Bose–Hubbard model on the chain with third neighbours at filling 1/2

Each site of the infinite chain with third neighbours (short bonds join i to i + 1, and long bonds i to i + 3) holds any number of bosons, n = b†b. A site has 2 short bonds and 2 long bonds.
H = −Σ_short K_ij − ¼ Σ_long K_ij + Σ u_i, with K_ij = b_i†b_j + h.c. and u = 8n(n − 1).
Bound e, the lowest energy per site at mean density ⟨n⟩ = 1/2.

Bounds and percentage ranges are rounded outwards (lower ends down, upper ends up). Gaps and other percentages come from the printed numbers.

Anderson's bound writes H as a sum of overlapping cluster Hamiltonians h, each at least its lowest level. Single bonds need no chemical potential here. Each h conserves N = Σ n, so small N can be diagonalized (levels at or near the minimum are rounded down, to certified floors). For the tail of large N, h is bounded by a sum of one-site floors, since ±K_ij ≤ n_i + n_j.
A short bond has h = −K₁₂ + 0.4(u₁ + u₂). On |1, 1⟩, |2, 0⟩ (symmetrized) it is [0, −2; −2, 6.4]. For N = 0…2 the lowest levels are 0, −1.0001, −0.574. For whole n the floor is 3.2n² − 4.2n ≥ 5n − 6 on each end, so h ≥ 5N − 12, which is at least 3 from N = 3 on.
A long bond has 1/4 times the h of a short bond.
So e ≥ −1.0001 − 0.2501 ≥ −1.251.

For the star of bonds around a site, let h be 0.53u + 0.29n at the centre, plus the mean of 0.38u + 0.24n − K over its 2 short neighbours, plus the mean of 0.09u + 0.04n − 0.25K over its 2 long neighbours. For N = 0…7 the lowest levels are 0, −0.533, −0.6223, −0.621, −0.531, −0.031, 0.684, 1.517. For whole n the floor is 4.24n² − 5.2n ≥ n − 1.96 on the centre, 1.52n² − 1.9n ≥ n − 1.38 on each of 2 tips and 0.36n² − 0.465n ≥ n − 1.49 on each of 2 tips, so h ≥ N − 7.7, which is at least 0.3 from N = 8 on. The stars add up to H with u replaced by u + 0.57n, so e ≥ −0.285 − 0.6223 ≥ −0.908.

Trial states bound e from above. The best Gutzwiller product of one-site states that was found has probabilities P(0), P(1), … ≈ 0.507, 0.487, 0.006, <0.001, … with |⟨b⟩| = 0.58. From its unrounded amplitudes, on-site energy 0.102 and hopping −0.8289 give e ≤ −0.726. Products of clusters of 2 sites, holding 1/2 of the short bonds, give −0.761. Matrix-product states of bond dimension 2, 4, 8 and 12 give −0.814, −0.827, −0.829 and −0.829.

In the table, a cluster's bonds first have equal weights within a class, each with its share of its ends. Then each u, n and bond gets its own weight. The chemical potential is optimized for every entry. Sectors up to the listed N are certified one by one, on symmetric states, which hold the lowest level by Perron–Frobenius. Two 4-rings on one bond include any other bond among their sites. A double star is a bond and every bond that touches it. 'With all neighbours' adds every adjacent site, and all bonds among them. Gaps from the reweighted bounds to −0.829 are relative to T = 0.916, the size of the hopping energy in the matrix-product state.
clusters | sites | N ≤ | states in the largest sector | e ≥ (equal) | e ≥ (reweighted) | gap | seconds
bonds | 2, 2 | 24 | 13 | −1.251 | −1.251 | 46% | 0.1
4-rings | 4, 4 | 6 | 44 | −0.989 | −0.967 | 15% | 0.1
4 consecutive sites | 4 | 6 | 44 | −0.968 | −0.967 | 15% | 0.06
stars | 5 | 8 | 175 | −0.909 | −0.907 | 8.5% | 0.2
5 consecutive sites | 5 | 8 | 255 | −0.890 | −0.888 | 6.4% | 0.4
two 4-rings on one bond | 6, 6 | 9 | 2002 | −0.917 | −0.895 | 7.2% | 10
6 consecutive sites | 6 | 9 | 1001 | −0.898 | −0.887 | 6.3% | 0.6
7 consecutive sites | 7 | 10 | 4032 | −0.869 | −0.863 | 3.7% | 1
double stars | 8, 8 | 11 | 6036 | −0.896 | −0.874 | 4.9% | 3
8 consecutive sites | 8 | 11 | 15912 | −0.875 | −0.862 | 3.6% | 4
bonds with all neighbours | 8, 8 | 11 | 15912 | −0.875 | −0.862 | 3.6% | 10
9 consecutive sites | 9 | 13 | 101850 | −0.859 | −0.851 | 2.4% | 41

Once averaged over the lattice's symmetries, a state has the same ⟨n⟩, ⟨u⟩ and ⟨K⟩ throughout each class, and reweighting exploits that. The optimum of the equally weighted 9 consecutive sites has these uncertified averages:
part | averages | its best share of the class's u or K
α: 2 sites of degree 2 | ⟨n⟩ = 0.51, ⟨u⟩ = 0.076 | 0.06
β: 2 sites of degree 3 | ⟨n⟩ = 0.51, ⟨u⟩ = 0.085 | 0.15
γ: 2 sites of degree 4 | ⟨n⟩ = 0.50, ⟨u⟩ = 0.085 | 0.35
δ: 2 sites of degree 3 | ⟨n⟩ = 0.50, ⟨u⟩ = 0.084 | 0.23
ε: 1 site of degree 4 | ⟨n⟩ = 0.49, ⟨u⟩ = 0.084 | 0.21
2 short bonds α–β | ⟨K⟩ = 0.85 | 0.09
2 long bonds α–γ | ⟨K⟩ = 0.67 | 0.25
2 short bonds β–δ | ⟨K⟩ = 0.76 | 0.18
2 long bonds β–ε | ⟨K⟩ = 0.62 | 0.38
2 short bonds δ–γ | ⟨K⟩ = 0.77 | 0.31
2 long bonds δ–γ | ⟨K⟩ = 0.63 | 0.37
2 short bonds γ–ε | ⟨K⟩ = 0.75 | 0.42
After reweighting, ⟨u⟩ = 0.086 on sites, ⟨K⟩ = 0.77 on short bonds and ⟨K⟩ = 0.65 on long bonds. Leaving the weights of n, of u or of the bonds unoptimized gives −0.853, −0.855 or −0.859. With all weights free, also making equivalent sites agree on every P(n) up to n = 4 adds nothing visible. At the reweighted optimum (−0.851) the 9-site cluster has N = 4 and 5 with weights 0.50 and 0.50, and P(n) ≈ 0.506, 0.489, 0.005, <0.001, … on a site of degree 4, against 0.506, 0.489, 0.005, <0.001, … in the matrix-product state. Thus −0.851 ≤ e ≤ −0.829, and the Gutzwiller bound is too high by 11% to 14% of T.

With the hopping scaled by s, using reweighted 7 consecutive sites:
s | e ≥ | Gutzwiller e ≤ | its largest |⟨b⟩|
1/4 | −0.198 | −0.162 | 0.52
1/2 | −0.409 | −0.337 | 0.54
3/4 | −0.630 | −0.525 | 0.56
5/4 | −1.104 | −0.940 | 0.59
3/2 | −1.353 | −1.164 | 0.61
2 | −1.872 | −1.642 | 0.63
As e is concave in s, the true hopping energy at s = 1 is at least (−1.872 + 0.829)/1 = −1.043 and at most (−0.829 + 0.198)/0.75 < −0.841.